An image state above a dielectric film

A film of thickness d = 2 and permittivity 3 lies on a metal, so v = 0.125/z + 0.1875Σ (−0.5)ⁿ⁻¹/(z + 2n) over n ≥ 1. In atomic units H = −½ d²/dz² + V on the continuum z > 0, with a hard wall at 0 and V = −v. Enclose E, the second level.

Bounds are rounded outwards (lower ones down, upper ones up), and coefficients so as to raise the parabola. Gaps and percentages come from the printed numbers.

Near 0, v ≈ 0.125/z + 0.07602, and far out v ≈ 0.25/z − (1/6)/z². Since V ≥ −0.25/z, the Coulomb level with one node, n = 2, gives E ≥ −0.25²/(2·2²) = −1/128. V is concave in z², so it lies below the parabola −0.00751 + 0.000001035z² that touches at z = 49. Its frequency is ω = √0.00000207, so E ≤ −0.00751 + 3.5ω ≤ −0.00247.

Some values, each from the unrounded v:
z | z·v | V | parabola
0.8 | 0.167 | −0.209 | −0.00751
3 | 0.208 | −0.0695 | −0.00750
7 | 0.229 | −0.0327 | −0.00746
10 | 0.235 | −0.0235 | −0.00741
20 | 0.242 | −0.0121 | −0.00710
30 | 0.245 | −0.00815 | −0.00658
40 | 0.246 | −0.00615 | −0.00585
70 | 0.248 | −0.00354 | −0.00244
100 | 0.248 | −0.00248 | 0.00284

Temple's E ≥ ⟨H⟩ − variance/(ρ − ⟨H⟩) needs a floor ρ under all but two levels. Counting nodes in a staircase below V gives ρ = −0.00317.

Lehmann's and Ritz's bounds from z (1 + (α − 0.125)z)exp(−αz), with a geometric sequence of α chosen afresh in each row. The moments (uncertified) are Ritz's, and the variance is that of the mixture with the highest Temple bound. Gaps are relative to the binding at the best upper bound.
functions | first α | ratio | ⟨z⟩ | ⟨v⟩ | variance | lower | upper | gap/binding | seconds, given the α
2 | 0.12 | 1.3 | 26.2 | 0.0129 | 2.0e-6 | −0.00713 | −0.00652 | 0.093 | 0.2
3 | 0.089 | 1.5 | 28.5 | 0.0124 | 8.3e-7 | −0.00678 | −0.00655 | 0.035 | 0.02
4 | 0.09 | 1.5 | 28.3 | 0.0124 | 7.5e-7 | −0.006638 | −0.006557 | 0.012 | 0.02
6 | 0.1 | 1.3 | 27.9 | 0.0124 | 6.6e-8 | −0.0065886 | −0.0065823 | 9.6e-4 | 0.03
9 | 0.1 | 1.3 | 27.9 | 0.0124 | 1.8e-9 | −0.006582665 | −0.006582599 | 1.0e-5 | 0.04
13 | 0.1 | 1.2 | 27.8 | 0.0124 | 2.3e-12 | −0.00658263437 | −0.00658263378 | 9.0e-8 | 0.06

So −0.00658263437 ≤ E ≤ −0.00658263378. Half of the variance comes from z < 2.1 with two functions, and from z < 3.9 with 13. Relative to the binding energy, the earlier lower bound falls short of the best upper one by 19% (Coulomb). The state is bound by about 179 meV, 1.5 nm above the wall on average.

Varying d:
d | parabola | lower | upper
0.7 | −0.00252 | −0.0072035 | −0.0072033
1.4 | −0.00249 | −0.0068270 | −0.0068269
2 | −0.00247 | −0.0065827 | −0.0065826
2.8 | −0.00245 | −0.0063219 | −0.0063218
5.6 | −0.00237 | −0.0057049 | −0.0057047